Gap of an XYZ ferromagnet at its factorizing field on the breathing kagome lattice

Spins ½ sit on the breathing kagome lattice (each site has 2 up-triangle bonds and 2 down-triangle bonds). H sums a term h over the bonds: P + (2/3)Q on up-triangle bonds and (1/2)P + (1/3)Q on down-triangle bonds, where P projects on |↑↑⟩ − 2|↓↓⟩ and Q on the singlet. Bound the least nonzero level Δ in the limit of large tori.

All bounds are rounded outwards (lower ones down, upper ones up). The percentage width comes from the printed bounds.

In Pauli matrices, h = 5/12 − (11/30)XX′ + (1/30)YY′ + (1/12)ZZ′ − (3/20)(Z + Z′) on up-triangle bonds and h = 5/24 − (11/60)XX′ + (1/60)YY′ + (1/24)ZZ′ − (3/40)(Z + Z′) on down-triangle bonds. The two uniform products of |↑⟩ ± (√2/2)|↓⟩ have zero energy, and overlap by 1/3 per site.

Upper bounds. Call one ground state's spin 0 and the orthogonal spin 1. Then h on up-triangle bonds gives 01 the energy 11/15 and 11 the energy 1/5, with amplitude 1/15 for 01 ↔ 10 and −√2/5 for 01 ↔ 11; h on down-triangle bonds gives 01 the energy 11/30 and 11 the energy 1/10, with amplitude 1/30 for 01 ↔ 10 and −√2/10 for 01 ↔ 11. Waves of a few flips become orthogonal to both ground states on large tori. One flip spread evenly over all sites costs 2 × 4/5 + 2 × 2/5 = 12/5. The normalized uniform waves of one flip, two on up-triangle bonds and two on down-triangle bonds have the matrix [[12/5,−2√2/5,−√2/5], [−2√2/5,49/15,0], [−√2/5,0,23/6]], whose lowest level gives Δ ≤ 2.09. The best one-flip Bloch wave found gives Δ ≤ 2.11. Zero-momentum Bloch waves of all configurations within 1, 2, 3 moves of one flip (9, 35, 152 per cell, 0.09 s) give 2.02, 1.77, 1.74, and 29.4% of the best one's weight is on single flips. Allowing up to 5 moves gains nothing in the first 3 digits.

Lower bounds come from H² ≥ γH. In H², products of disjoint bonds are ≥ 0, and adjacent ones obey {h,h′} ≥ −c(h + h′), with c set by the worse parity sector of three spins:
down-triangle then down-triangle, on ↓↑↑, ↑↓↑, ↑↑↓, ↓↓↓: h + h′ = [[8,−5,0,−6], [−5,10,−5,0], [0,−5,8,−6], [−6,0,−6,24]]/30, {h,h′} = [[30,−40,61,−102], [−40,50,−40,60], [61,−40,30,−102], [−102,60,−102,288]]/900, c = 31/240
down-triangle then up-triangle, on ↓↑↑, ↑↓↑, ↑↑↓, ↓↓↓: h + h′ = [[11,−5,0,−12], [−5,15,−10,0], [0,−10,13,−6], [−12,0,−6,36]]/30, {h,h′} = [[30,−40,61,−102], [−40,50,−40,60], [61,−40,30,−102], [−102,60,−102,288]]/450, c = 0.1832 ≤ 0.184
up-triangle then up-triangle, on ↓↑↑, ↑↓↑, ↑↑↓, ↓↓↓: h + h′ = [[8,−5,0,−6], [−5,10,−5,0], [0,−5,8,−6], [−6,0,−6,24]]/15, {h,h′} = [[30,−40,61,−102], [−40,50,−40,60], [61,−40,30,−102], [−102,60,−102,288]]/225, c = 31/120
Also (2/3)h ≤ h² ≤ h on up-triangle bonds and (1/3)h ≤ h² ≤ (1/2)h on down-triangle bonds. So the weakest bonds, the down-triangle ones, are left with γ = 1/3 − 4 × 0.184 − 2 × 31/240 ≈ −0.66, which proves nothing.

Knabe's argument squares the star of bonds at each site, which counts each adjacent pair once and each h² twice. The star of 4 has gap ≥ 0.341 (a root of 6750x³ − 22275x² + 18900x − 4124). Then the weakest bonds, the up-triangle ones, are left with γ = 0.341 + 0.341 − 1 ≈ −0.32, which proves nothing.
The triangles of bonds have gap 6/5 or 3/5. Square each instead, correct the count of h², and pay c for the adjacent pairs left over. Then the weakest bonds, the down-triangle ones, are left with γ = 1 × 3/5 − 4 × 0.184 ≈ −0.14, which proves nothing.

A semidefinite program instead splits H² − γH, sharing out its nearby products and each P and Q among clusters so that every cluster's operator is ≥ 0:
clusters added | shapes so far | unknown weights | Δ ≥ | seconds
three connected sites | 3 | 8 | 0.136 | 0.04
a site with its neighbours and all their mutual bonds | 4 | 24 | 0.509 | 0.06
loops of 3 and 6 sites | 5 | 32 | 0.648 | 0.1
all connected sets of 4 | 11 | 76 | 0.648 | 0.2
all connected sets of 5 | 24 | 264 | 0.867 | 0.6
two loops with a common bond, up to 7 sites | 26 | 316 | 1.08 | 1
Without the products of disjoint bonds, the last row would give 0.476.

So 1.08 ≤ Δ ≤ 1.74, a width of 38% of the upper bound.